Free energy of the repulsive lattice gas on the body-centred cubic lattice

The infinite body-centred cubic lattice has a site at each integer (x,y,z). Bonds join sites that differ by (1,0,0), (0,1,0), (0,0,1) or (1,1,1). Each site holds n = 0 or 1 particles. The Boltzmann weight has a factor (2/3)^(nᵢnⱼ) for each bond. Z sums these weights on a box of N sites with free boundaries. Bound p = lim (ln Z)/N, which is −βf per site.

Bounds are rounded outwards (lower ones down, upper ones up), and the gaps between them come from the printed numbers.

Give the states 0, 1 independent probabilities (5/7, 2/7) on every site. By Gibbs–Bogoliubov, p is at least any state's entropy plus its mean log weight, here 0.59827 + (16/49) ln(2/3), so p ≥ 0.4658.

Order the sites by z, then y, then x, and write the weight as a product of one factor W per site, which depends on that site and on a few earlier ones, its shield. Summing over the last site turns its W into a number R(shield), and so on backwards, so each site multiplies Z by between min R and max R. Moving a positive factor from some sites in one W to their translates in another leaves p unchanged, and can make R more even. Site 0 is the origin, and its shield is the first k of 1, 2, … = (−1,0,0), (0,−1,0), (0,0,−1), (−1,−1,−1), (1,−1,0), (0,1,−1), (1,0,−1), (−1,−1,0), (−1,0,−1), (0,−1,−1), (1,1,−1), (−1,1,−1), (2,−1,0), (0,2,−1).

With nothing moved, only the sites that interact with site 0 matter.
W = (2/3)^(n₀n₁ + n₀n₂ + n₀n₃ + n₀n₄), so R(0000) = 2, R(0001) = R(0010) = R(0100) = R(1000) = 1 + 2/3 = 5/3, R(0111) = R(1011) = R(1101) = R(1110) = 1 + 8/27 = 35/27, R(1111) = 1 + 16/81 = 97/81, and otherwise R = 13/9.
Hence 97/81 ≤ e^p ≤ 2, and 0.180 ≤ p ≤ 0.694.

At k = 4, move factors from 1 to 0; 2 to 0; 3 to 0 and 4 to 0.
W = (2/3)^(n₀n₁ + n₀n₂ + n₀n₃ + n₀n₄) · (29/32)^(4n₀ − n₁ − n₂ − n₃ − n₄), so R(0000) = 1 + 0.675 = 1.675, R(0001) = R(0010) = R(0100) = R(1000) = 1.1034 + 0.4962 ≈ 1.600, R(0111) = R(1011) = R(1101) = R(1110) = 1.3436 + 0.2685 ≈ 1.612, R(1111) = 1.4825 + 0.1975 = 1.680, and otherwise R = 1.583.
Hence, rounding outwards, 1.582 ≤ e^p ≤ 1.681, and 0.458 ≤ p ≤ 0.520.

Next, arbitrary moved factors are optimized for each side separately, the lower one by a local search. The upper bound is then the Markov entropy decomposition, which replaces the entropy per site by that of a site given its shield. Gaps are relative to Δ = p − 0.2877, the gain over uniformly random states, which is 0.192 at the midpoint of the best bounds.
k | shield states | p ≥ | p ≤ | gap/Δ | time
4 | 16 | 0.467 | 0.517 | 26% | 0.1 s
5 | 32 | 0.467 | 0.501 | 18% | 0.1 s
6 | 64 | 0.468 | 0.500 | 17% | 0.1 s
7 | 128 | 0.470 | 0.492 | 11% | 0.1 s
8 | 256 | 0.472 | 0.490 | 9.4% | 0.2 s
10 | 1,024 | 0.4768 | 0.4826 | 3.0% | 1 s
12 | 4,096 | 0.4781 | 0.4818 | 1.9% | 3 s
14 | 16,384 | 0.4783 | 0.4815 | 1.7% | 16 s

Adding (1,−1,0) at k = 5 divides the gap by 1.5. The Bethe approximation, 0.4793, is not excluded by the bounds. At k = 8, the upper bound is 0.694 with nothing moved, 0.517 with one-site factors and 0.490 with pairs, as with all factors.

The local distribution that attains the k = 14 upper bound has, uncertified, ⟨nᵢnⱼ⟩ = 0.065 and ⟨nᵢ⟩ = 0.294, against 0.082 and 0.286 in the product state. With an added weight w^(nᵢ) for each site, w = 5/6 gives p ≤ 0.4299 and w = 6/5 gives p ≤ 0.5372. As p is convex in ln w, with slope ⟨nᵢ⟩, chords to p ≥ 0.4783 prove 0.265 ≤ ⟨nᵢ⟩ ≤ 0.324, averaged over sites.